A sum of squares for three coupled anharmonic coordinates

(a) A particle in three dimensions has H = −∇² + V with V = 4x⁴ + 9z⁴ + 2x²z + 2xy + y²/2 (ħ²/2m = 1). E₀ is its lowest energy. Enclose E₀ between a sum of squares and a Gaussian.
(b) As in (a), with V = 4x⁴ + 9z⁴ + 4x²z + 2xy + y²/2.
(c) As in (a), with V = 4x⁴ + 9z⁴ + 9x²z + 2xy + y²/2.

Bounds are rounded outwards (lower ones down, upper ones up). Gaps and percentages come from the rounded numbers as printed.

(a) For any real vector field W, H = ΣAᵢ†Aᵢ + U with Aᵢ = ∂ᵢ + Wᵢ and U = V + div W − |W|². So E₀ ≥ min U.

W = (x/3, y/3, z/3) has div W = 1 and |W|² = x²/9 + y²/9 + z²/9, so
  U = 4x⁴ + 9z⁴ + 2x²z − x²/9 + 2xy + 7y²/18 − z²/9 + 1
    = 4(x² − z²/4 + z/8 − 7/18)² + (35/4)(z² + z/70 − 34/315)² + 2(xz + x/4)² + (23/8)(x + 8y/23)² + 17y²/414 + (131/140)(z + 2/9)² + 20/81
and E₀ ≥ 20/81 > 0.24.

W = (x, 0, 2z) has div W = 3 and |W|² = x² + 4z², so
  U = 4x⁴ + 9z⁴ + 2x²z − x² + 2xy + y²/2 − 4z² + 3
    = 4(x² − z²/8 − 1/2)² + (143/16)(z² − 36/143)² + (xz + x)² + 2(x + y/2)² + 205/143
and E₀ ≥ 205/143 > 1.43.

W = (7x/4 + 3y/8, 3x/8 + y/2, 15z/8 + 1/4) has div W = 33/8 and |W|² = 205x²/64 + 27xy/16 + 25y²/64 + 225z²/64 + 15z/16 + 1/16, so
  U = 4x⁴ + 9z⁴ + 2x²z − 205x²/64 + 5xy/16 + 7y²/64 − 225z²/64 − 15z/16 + 65/16
    = 4(x² + z/4 − 221/512)² + 9(z² − 257/1152)² + (1/4)(x + 5y/8)² + 3y²/256 + (1/4)(z − 19/128)² + 844573/294912
and E₀ ≥ 844573/294912 > 2.86.

W = (3x/2 + y/2, x/2 + y/2, x²/2 + 2z) has div W = 4 and |W|² = x⁴/4 + 2x²z + 5x²/2 + 2xy + y²/2 + 4z², so
  U = 15x⁴/4 + 9z⁴ − 5x²/2 − 4z² + 4
    = (15/4)(x² − 1/3)² + 9(z² − 2/9)² + 113/36
and E₀ ≥ 113/36 > 3.13.

Upper bound. Let ψ² be Gaussian with covariance C = [[α, κ, 0], [κ, β, 0], [0, 0, δ]] and mean (0, 0, z₀), so that its kinetic energy is tr C⁻¹/4. Here ⟨V⟩ = 12α² + 9z₀⁴ + 54z₀²δ + 27δ² + 2z₀α + 2κ + β/2. With α = 1/4, β = 5/6, δ = 1/6, κ = −1/8 and z₀ = −1/30, E₀ ≤ (40/37 + 12/37 + 3/2) + (3/4 + 68401/90000 − 1/60 − 1/4 + 5/12) < 4.57.

So 3.13 ≤ E₀ ≤ 4.57, a gap of 30% of the zero-point energy (4.81). Numerically (uncertified) E₀ ≈ 4.458. On the same scale the lower bounds 0.24, 1.43, 2.86 and 3.13 miss it by 88%, 63%, 33% and 28%, and the upper by 2.3%.

(b) W = (x/2, y/2, z/2) has div W = 3/2 and |W|² = x²/4 + y²/4 + z²/4, so
  U = 4x⁴ + 9z⁴ + 4x²z − x²/4 + 2xy + y²/4 − z²/4 + 3/2
    = 4(x² − 3z²/8 + z/8 − 21/32)² + (135/16)(z² + z/45 − 103/540)² + 3(xz + x/2)² + (17/4)(x + 4y/17)² + y²/68 + (14/15)(z + 131/336)² − 1805/2688
and E₀ ≥ −1805/2688 > −0.68.

W = (x, 0, 2z) has div W = 3 and |W|² = x² + 4z², so
  U = 4x⁴ + 9z⁴ + 4x²z − x² + 2xy + y²/2 − 4z² + 3
    = 4(x² − z²/8 + z/4 − 1/2)² + (143/16)(z² + 2z/143 − 4/13)² + (xz + x)² + 2(x + y/2)² + (107/143)(z + 77/107)² + 82/107
and E₀ ≥ 82/107 > 0.76.

W = (3x/2 + y/2, x/2 + y/2, 2z + 1/4) has div W = 4 and |W|² = 5x²/2 + 2xy + y²/2 + 4z² + z + 1/16, so
  U = 4x⁴ + 9z⁴ + 4x²z − 5x²/2 − 4z² − z + 63/16
    = 4(x² − z²/8 + 3z/8 − 11/32)² + (143/16)(z² + 3z/143 − 171/572)² + (xz + x/2)² + (62/143)(z + 41/248)² + 2633/992
and E₀ ≥ 2633/992 > 2.65.

W = (3x/2 + y/2, x/2 + y/2, x² + 2z) has div W = 4 and |W|² = x⁴ + 4x²z + 5x²/2 + 2xy + y²/2 + 4z², so
  U = 3x⁴ + 9z⁴ − 5x²/2 − 4z² + 4
    = 3(x² − 5/12)² + 9(z² − 2/9)² + 437/144
and E₀ ≥ 437/144 > 3.03.

Upper bound. Here ⟨V⟩ = 12α² + 9z₀⁴ + 54z₀²δ + 27δ² + 4z₀α + 2κ + β/2. With α = 1/4, β = 7/8, δ = 3/16, κ = −1/8 and z₀ = −1/20, E₀ ≤ (14/13 + 4/13 + 4/3) + (3/4 + 77967/80000 − 1/20 − 1/4 + 7/16) < 4.59.

So 3.03 ≤ E₀ ≤ 4.59, a gap of 31% of the zero-point energy (5.01). Numerically (uncertified) E₀ ≈ 4.420. On the same scale the lower bounds −0.68, 0.76, 2.65 and 3.03 miss it by 102%, 73%, 35% and 28%, and the upper by 3.4%.

(c) W = (x, 0, z) has div W = 2 and |W|² = x² + z², so
  U = 4x⁴ + 9z⁴ + 9x²z − x² + 2xy + y²/2 − z² + 2
    = 4(x² − z²/2 + 7z/16 − 5/8)² + 8(z² + 7z/64 − 7/16)² + 4(xz + 11x/16)² + (135/64)(x + 64y/135)² + 7y²/270 + (1351/512)(z + 108/193)² − 5929/3088
and E₀ ≥ −5929/3088 > −1.93.

W = (3x/2 + y/2, x/2 + y/2, 2z + 3/4) has div W = 4 and |W|² = 5x²/2 + 2xy + y²/2 + 4z² + 3z + 9/16, so
  U = 4x⁴ + 9z⁴ + 9x²z − 5x²/2 − 4z² − 3z + 55/16
    = 4(x² − z²/4 + 5z/8 − 9/16)² + (35/4)(z² + z/14 − 57/140)² + 2(xz + x)² + (11/28)(z + 9/22)² + 577/880
and E₀ ≥ 577/880 > 0.65.

W = (3x/2 + y/2, x/2 + y/2, 13x²/8 + 11z/4) has div W = 19/4 and |W|² = 169x⁴/64 + 143x²z/16 + 5x²/2 + 2xy + y²/2 + 121z²/16, so
  U = 87x⁴/64 + 9z⁴ + x²z/16 − 5x²/2 − 121z²/16 + 19/4
    = (87/64)(x² + 2z/87 − 80/87)² + 9(z² − 43/96)² + (695/1392)(z + 8/139)² + 255245/142336
and E₀ ≥ 255245/142336 > 1.79.

Upper bound. Here ⟨V⟩ = 12α² + 9z₀⁴ + 54z₀²δ + 27δ² + 9z₀α + 2κ + β/2. With α = 1/4, β = 5/6, δ = 1/6, κ = −1/8 and z₀ = −1/8, E₀ ≤ (40/37 + 12/37 + 3/2) + (3/4 + 3657/4096 − 9/32 − 1/4 + 5/12) < 4.44.

So 1.79 ≤ E₀ ≤ 4.44, a gap of 41% of the zero-point energy (6.43). Numerically (uncertified) E₀ ≈ 4.173. On the same scale the lower bounds −1.93, 0.65 and 1.79 miss it by 95%, 55% and 37%, and the upper by 4.2%.